A particle in a polyiamond of 29 triangles

▲A ▼B ▲C ▼D ▲E ·· ▲F ·· ··
▼G ▲H ▼I ▲J ▼K ▲L ▼M ▲N ▼O
·· ·· ▲P ▼Q ▲R ▼S ▲T ·· ··
·· ·· ·· ▲U ▼V ▲W ▼X ·· ··
·· ·· ▲Y ▼Z ▲a ▼b ▲c ·· ··

These equilateral triangles of side 1 are joined along their common edges. Bound the lowest eigenvalue λ₁ of the continuum −∇² with hard walls. Which corners limit the accuracy?

Bounds are rounded outwards (lower ones down, upper ones up), and the tabulated levels μ are rounded down. Gaps come from the printed bounds.

The area is 29√3/4, so Faber–Krahn gives λ₁ ≥ 1.446. Along the three lattice directions, chord lengths ℓ are at most (5, 5, 4) in L; (5, 5, 3) in J and R; (5, 4, 3) in K and S. Each chord costs at least π²/ℓ², |∇ψ|² is 2/3 of the three squared derivatives' sum, and no triangle, listed or not, has a smaller Σ1/ℓ² than the first, so λ₁ ≥ (2π²/3)(1/25 + 1/25 + 1/16) ≥ 0.9376.

Crouzeix–Raviart functions are linear on each triangle and match only at edge midpoints. Their lowest level μ obeys μu = 16u − 4s, where s sums u over the other edges of an edge's two triangles. By Collatz–Wielandt, the largest s/u for any positive u on the 33 inner edges bounds μ from below:

edge | u | s | s/u ≤
AB | 10 | 7 + 26 = 33 | 3.300
AG | 7 | 10 + 14 = 24 | 3.429
BC | 26 | 10 + 29 + 50 = 89 | 3.424
CD | 29 | 26 + 50 + 25 = 101 | 3.483
CI | 50 | 26 + 29 + 41 + 78 = 174 | 3.480
DE | 25 | 29 + 58 = 87 | 3.480
EK | 58 | 25 + 90 + 87 = 202 | 3.483
FM | 28 | 67 + 30 = 97 | 3.465
GH | 14 | 7 + 41 = 48 | 3.429
HI | 41 | 50 + 14 + 78 = 142 | 3.464
IJ | 78 | 50 + 41 + 90 + 90 = 271 | 3.475
JK | 90 | 58 + 78 + 90 + 87 = 313 | 3.478
JQ | 90 | 78 + 90 + 53 + 92 = 313 | 3.478
KL | 87 | 58 + 90 + 67 + 88 = 303 | 3.483
LM | 67 | 28 + 87 + 88 + 30 = 233 | 3.478
LS | 88 | 87 + 67 + 93 + 60 = 307 | 3.489
MN | 30 | 28 + 67 + 9 = 104 | 3.467
NO | 9 | 30 | 3.334
PQ | 53 | 90 + 92 = 182 | 3.434
QR | 92 | 90 + 53 + 93 + 84 = 320 | 3.479
RS | 93 | 88 + 92 + 84 + 60 = 324 | 3.484
RV | 84 | 92 + 93 + 48 + 60 = 293 | 3.489
ST | 60 | 88 + 93 + 28 = 209 | 3.484
TX | 28 | 60 + 37 = 97 | 3.465
UV | 48 | 84 + 22 + 60 = 166 | 3.459
UZ | 22 | 48 + 11 + 16 = 75 | 3.410
VW | 60 | 84 + 48 + 37 + 39 = 208 | 3.467
WX | 37 | 28 + 60 + 39 = 127 | 3.433
Wb | 39 | 60 + 37 + 21 + 18 = 136 | 3.488
YZ | 11 | 22 + 16 = 38 | 3.455
Za | 16 | 22 + 11 + 21 = 54 | 3.375
ab | 21 | 39 + 16 + 18 = 73 | 3.477
bc | 18 | 39 + 21 = 60 | 3.334

So μ ≥ 16 − 4×307/88 = 45/22, from LS. Liu's bound 1/λ₁ ≤ 1/μ + (0.1893h)² allows for what such functions miss on triangles of side h. With h = 1 it gives λ₁ ≥ 1.905. From above, take a continuous piecewise linear ψ with these values on the lattice with h = 1/2, where dots lie on the wall:

     ·   ·   ·   ·   ·       ·
   ·   3   6   8   7   ·   ·   ·
 ·   3   7  11  14  11   ·   2   ·   ·   ·
   ·   3   7  13  17  14   6   2   0   ·
     ·   ·   ·  14  19  14   ·   ·   ·
           ·   6  15  18  11   ·
         ·   ·   ·  14  15   7   ·
               ·   8  13   9   ·
             ·   5   9   8   ·
           ·   2   4   5   3   ·
         ·   ·   ·   ·   ·   ·   ·

With Σψ² = 3877 and Σψψ′ = 9427 over neighbouring pairs, λ₁ ≤ 32(11631 − 9427)/(11631 + 9427) ≤ 3.350. On finer meshes, the same two methods give:

h | edges | μ | lower | upper | gap/upper | time
1/2 | 153 | 2.5308 | 2.474 | 3.339 | 26% | 10 ms
1/4 | 654 | 2.723 | 2.706 | 3.037 | 11% | 20 ms
1/8 | 2700 | 2.805 | 2.800 | 2.933 | 4.5% | 60 ms
1/16 | 10968 | 2.8398 | 2.838 | 2.893 | 1.9% | 0.6 s (also bounding λ₂ to λ₅)

The finest mesh also proves λ₂ ≥ ρ = 4.2. For a normalized trial state u of energy Λ < ρ and a field σ with div σ = −Λu, let η² = ∫|σ − ∇u|². Lehmann–Goerisch gives 1/λ₁ ≤ 1/Λ + ρη²/(Λ²(ρ − Λ)).

degree | triangles | η² | lower | upper Λ | gap/upper | time
2 | 116 | 0.104 | 2.62 | 2.94 | 11% | 20 ms
4 | 116 | 0.02731 | 2.797 | 2.88249 | 3.0% | 20 ms
2 | 252, graded | 0.01405 | 2.833 | 2.87790 | 1.6% | 20 ms
4 | 388, graded | 0.00013 | 2.86536 | 2.86577 | 0.014% | 60 ms

At a corner of angle θ, ψ grows as r to the power 180°/θ. With degree 4 and no grading, the small triangles that touch singular corners hold these shares of η²:

corner shared by | angle | exponent | share
PQRUV | 300° | 3/5 | 31.0%
HIJPQ | 300° | 3/5 | 28.1%
LMNST | 300° | 3/5 | 19.9%
EFKLM | 300° | 3/5 | 19.2%
WXbc | 240° | 3/4 | 1.2%
FMNO | 240° | 3/4 | 0.2%
the other six together | – | – | 0.1%

The rest of the mesh holds 0.3%.